Is there a gap in a qubit chain with the moves 1010 ↔ 1111 and 1011 ↔ 1110?

Each site of an infinite chain has the states |0⟩, |1⟩, and H = Σhᵢ, where hᵢ acts on 4 consecutive sites as P₁ + P₂ + P₃, with orthogonal projectors on
P₁: |1010⟩ − 2|1111⟩
P₂: 2|1011⟩ − |1110⟩
P₃: the span of |0101⟩, |1001⟩, |1100⟩
Bound Δ, the infimum of the positive spectrum over all finite defects and domain walls between zero-energy states.

All bounds are rounded outwards (lower ones down, upper ones up). The percentage width comes from the printed bounds, as does the percentage after “at least”, which is rounded down.

Up to period 3, the repeating pattern on which no term acts is 0.

Upper bounds. H maps a finite defect in such patterns only to other shapes and positions of it, and any positive level among these is at least Δ. A search of hundreds of defects for low levels gave these examples:
- …000 111 000… and …000 1011 000… form a closed class, which stays in place. On it 5H = [[6,−2], [−2,14]]. Here the lowest level is (10 − 2√5)/5 ≤ 1.106.
- …000 11 000… cannot move. On it H = 1.
- …000 1101 000… belongs to a closed class of 7 shapes, which stays in place. Here the lowest level is at most 0.136011.

On 5 sites, h₁+h₂ splits the strings on which it acts into connected classes:
00101 (and 5 more with this spectrum): 1
01010 01111 (and 1 more with this spectrum): [[6,−2], [−2,4]]/5, characteristic polynomial 5x² − 10x + 4, eigenvalues (5 − √5)/5, (5 + √5)/5
01011 01110: [[9,−2], [−2,1]]/5, characteristic polynomial 5x² − 10x + 1, eigenvalues (5 − 2√5)/5, (5 + 2√5)/5
10100 11011 11110: [[1,0,−2], [0,4,−2], [−2,−2,5]]/5, eigenvalues 0, 3/5, 7/5
10101 11010 11111: [[6,0,−2], [0,1,−2], [−2,−2,8]]/5, characteristic polynomial (x − 1)(25x² − 50x + 4), eigenvalues (5 − √21)/5, 1, (5 + √21)/5
10111 11101: [[4,−2], [−2,1]]/5, eigenvalues 0, 1
11001: 2

On 7 sites, h₁+h₂+h₃+h₄ has these lowest classes:
0001011 0001110 (and 1 more with this spectrum): [[9,−2], [−2,1]]/5, characteristic polynomial 5x² − 10x + 1, eigenvalues (5 − 2√5)/5, (5 + 2√5)/5
0010101 0011010 0011111: [[11,0,−2], [0,1,−2], [−2,−2,8]]/5, characteristic polynomial 25x³ − 100x² + 99x − 8, eigenvalues 0.0886, 1.50, 2.42
0101010 0101111 0110100 0111011 0111110: [[12,−2,0,0,−2], [−2,13,0,−2,0], [0,0,1,0,−2], [0,−2,0,5,−2], [−2,0,−2,−2,9]]/5, characteristic polynomial 3125x⁵ − 25000x⁴ + 71250x³ − 85300x² + 37145x − 2676, eigenvalues 0.0889, 0.762, 1.81, 2.29, …
1010000 1101100 1111000: [[1,0,−2], [0,9,−2], [−2,−2,10]]/5, characteristic polynomial 25x³ − 100x² + 101x − 10, eigenvalues 0.111, 1.53, 2.36
1010001 1101101 1111001: [[1,0,−2], [0,4,−2], [−2,−2,15]]/5, characteristic polynomial 25x³ − 100x² + 71x − 8, eigenvalues 0.139, 0.738, 3.12
1010100 1011011 1011110 1101000 1110011 1110110 1111100: [[7,0,−2,0,0,0,−2], [0,8,−2,0,−2,0,0], [−2,−2,9,0,0,−2,0], [0,0,0,1,0,0,−2], [0,−2,0,0,11,0,0], [0,0,−2,0,0,5,−2], [−2,0,0,−2,0,−2,14]]/5, eigenvalues 0.130, 0.660, 1.19, 1.36, …

Lower bounds. Let εₘ be the least nonzero level of m consecutive terms with open ends. Terms more than 3 apart commute, so their products are ≥ 0, and ‖h‖ ≤ 1. Squaring the block and adding its translates, as Knabe did, then gives Δ ≥ (mεₘ − 3²)/(m − 3), which no length below makes positive. More flexibly, a semidefinite program makes Σᵢⱼhᵢhⱼ/(m − |i − j|) − γΣhᵢ/m + Y⊗1 − 1⊗Y ≥ 0 on the block, where Y acts on the excited states of m − 1 terms, within each class of strings that they connect. Over all translates Y cancels and only distant products are missing, so H² ≥ γH and Δ ≥ γ.
m | largest matrix | εₘ ≥ | in the class of | unknowns in Y | γ | seconds
4 | 8 | 0.0885 | 0010101 | 87 | fails (≈ −0.065) | 0.07
5 | 15 | 0.0885 | 00010101 | 252 | 0.13504 | 0.4
6 | 26 | 0.0885 | 000010101 | 755 | 0.135987 | 0.9
7 | 48 | 0.0885 | 0000010101 | 2332 | 0.136004 | 4
8 | 85 | 0.0885 | 00000010101 | – | not run | 0.2
9 | 162 | 0.0885 | 000000010101 | – | not run | 0.4

What mattered at m = 6. Each version of that inequality is limited by a worst block state (uncertified), whose products at distance 0, 1, … add up to about the best γ, in units of its energy. With Y = 0 it has 62, <1, 19, 19, <1, ≈0% of its energy on successive terms, whereas Y forces equal shares.
version | % of its energy in the leading parts of h | products by distance | γ
Y = 0 | P₁: 63, P₃: 37, the rest: <1 | 1.000, 0.450, −0.927, −1.217, 0.0002, ≈0 | none
no products beyond distance 3 | P₁: 41, P₃: 34, P₂: 25 | 1.000, −0.314, −0.310, −0.432 | none
full | P₁: 78, P₃: 21, P₂: 1 | 1.000, −0.529, −0.604, 0.266, 0.001, 0.001 | 0.135987

So 0.136004 ≤ Δ ≤ 0.136011, a width of 0.0051% of the upper bound. The level ε₉ ≤ 0.0886, with ≈0, ≈0, ≈0, ≈0, ≈0, ≈0, 3, 53, 44% of its energy on successive terms (averaged over its degenerate states), lies at least 34% below Δ: the ends put it inside the bulk gap.